Ground-state energy of soft matter in 6 dimensions with the flat-topped repulsion exp(−(r/1.22)⁴)

Identical classical particles lie in 6 dimensions at mean density 1, with the pair energy v(r) = exp(−(r/1.22)⁴). They may coincide. Bound e₀, the infimum of the energy per particle e over all periodic configurations, with any cell and any number of particles in it.

Bounds are rounded outwards (lower ones down, upper ones up). Unless stated otherwise, gaps come from the printed bounds.

Poisson summation gives, for any smooth and rapidly falling radial h,
e = [ĥ(0) − h(0)]/2 + ½ Σ n (v − h)(r) + ½ Σ m ĥ(k),
where n is the mean number of partners at distance r, m ≥ 0 is the Bragg intensity at |k| > 0 (1 for each reciprocal vector of a lattice), and transforms use exp(−2πik·x). The first term is Cohn and Kumar's bound if h ≤ v and ĥ ≥ 0. Numerically v̂(0) = 22.65, and v̂ dips to −0.19 at k = 0.90, so h = v isn't allowed. The E₆* crystal has its first Bragg shell at 1.290, and putting that at the dip would take (1.290/0.90)⁶ = 8.7 particles per site.

The best trial crystal from a wider scan, and four of its rivals, with each pair on a site costing v(0) = 1. Both v and e use the unrounded r, and e covers all shells, with the tail bounded.
crystal | per site | first three r (n) on other sites | v(r) | e, at most
E₆ | 8 | 1.825 (576), 2.581 (2160), 3.161 (5760) | 0.00669, 2.0×10⁻⁹, <10⁻¹² | 5.426
E₆ | 9 | 1.861 (648), 2.632 (2430), 3.224 (6480) | 0.00444, 3.9×10⁻¹⁰, <10⁻¹² | 5.440
E₆ | 10 | 1.894 (720), 2.679 (2700), 3.281 (7200) | 0.00299, 8.0×10⁻¹¹, <10⁻¹² | 5.579
E₆ | 7 | 1.785 (504), 2.524 (1890), 3.091 (5040) | 0.0102, 1.1×10⁻⁸, <10⁻¹² | 5.582
E₆* | 8 | 1.79 (432), 2.192 (576), 2.83 (3456) | 0.00976, 2.99×10⁻⁵, <10⁻¹² | 5.617
Thick alternating slabs of two crystals do better: E₆ with 9 per site (volume 0.96 per particle, e ≤ 5.665) and E₆ with 8 per site (volume 1.02 per particle, e ≤ 5.302). The lever rule gives them 1/3 and 2/3 of the particles, so e₀ ≤ 5.423.

A certificate of degree 3. With x = 0.5πr² and y = πk²/0.5, the transform takes x, x², x³ times e⁻ˣ to 3 − y, 12 − 8y + y², 60 − 60y + 15y² − y³ times 0.5^(−3) e⁻ʸ. So
h = (0.9976 + 0.1282x + 0.1136x² − 0.02514x³) e⁻ˣ has
ĥ = 0.5^(−3) (1.237 + 0.4714y − 0.2635y² + 0.02514y³) e⁻ʸ.
Interval arithmetic proves h ≤ v and ĥ ≥ 0. It's nearly tight at r = 0 (v = 1.000, h = 0.9976), r = 1.88 (v = 0.003557, h = 0.003526) and k = 0.98 (ĥ = 0.00021). With ĥ(0) = 9.8960 it gives e₀ ≥ 4.44.

Higher degrees, verified in the same way, with the best of five widths. Gaps are relative to the upper bound. The shells (uncertified) are the first with a weight over 0.001 in the relaxed optimum, the cheapest n, m ≥ 0 that obey Poisson's formula to that degree. No configuration need have them.
degree | x/πr² | r (n) | k (m) | lower bound | gap | seconds (for that width)
3 | 0.5 | 0 (6.16), 1.883 (809) | 0.975 (113) | 4.479 | 17% | 0.04
7 | 0.5 | 0 (6.9), 1.865 (703), 2.823 (5300) | 0.936 (89), 1.417 (671) | 4.956 | 8.6% | 0.07
15 | 0.5 | 0 (6.99), 1.86 (683), 2.751 (3832) | 0.93 (85.5), 1.376 (479) | 5.035 | 7.2% | 0.08
27 | 0.5 | 0 (7), 1.86 (682), 2.746 (3738) | 0.93 (85.3), 1.373 (467) | 5.038 | 7.1% | 0.1
Degree 41 gave no better verified bound. So 5.038 ≤ e₀ ≤ 5.423.

The gap, from unrounded values, shell by shell in the best trial state (within a slab, m is multiplied by its density):
crystal, per site | shell | n or m | share of gap
E₆, 9 | r = 0 | 8 | under 0.1%
E₆, 9 | r = 1.849 | 648 | 0.4%
E₆, 9 | k = 0.883 | 56.3 | 10.3%
E₆, 9 | k = 1.082 | 75 | 17.8%
E₆, 8 | r = 0 | 7 | under 0.1%
E₆, 8 | r = 1.831 | 576 | 4.6%
E₆, 8 | k = 0.892 | 52.9 | 12.1%
E₆, 8 | k = 1.092 | 70.6 | 32.9%
The density difference between the slabs, which is intensity near k = 0, supplies 1.2%. Farther shells supply 20.7%.

The last h also proves e₀ ≥ 5.538ρ − 0.5 at every density ρ. If no two particles are closer than r₀, h ≤ v is only needed beyond it, and degree 41 gives e ≥ 5.084 for r₀ = 0.1, e ≥ 5.221 for r₀ = 0.2 and e ≥ 5.459 for r₀ = 0.3. So no configuration that keeps all particles 0.3 apart can reach e₀.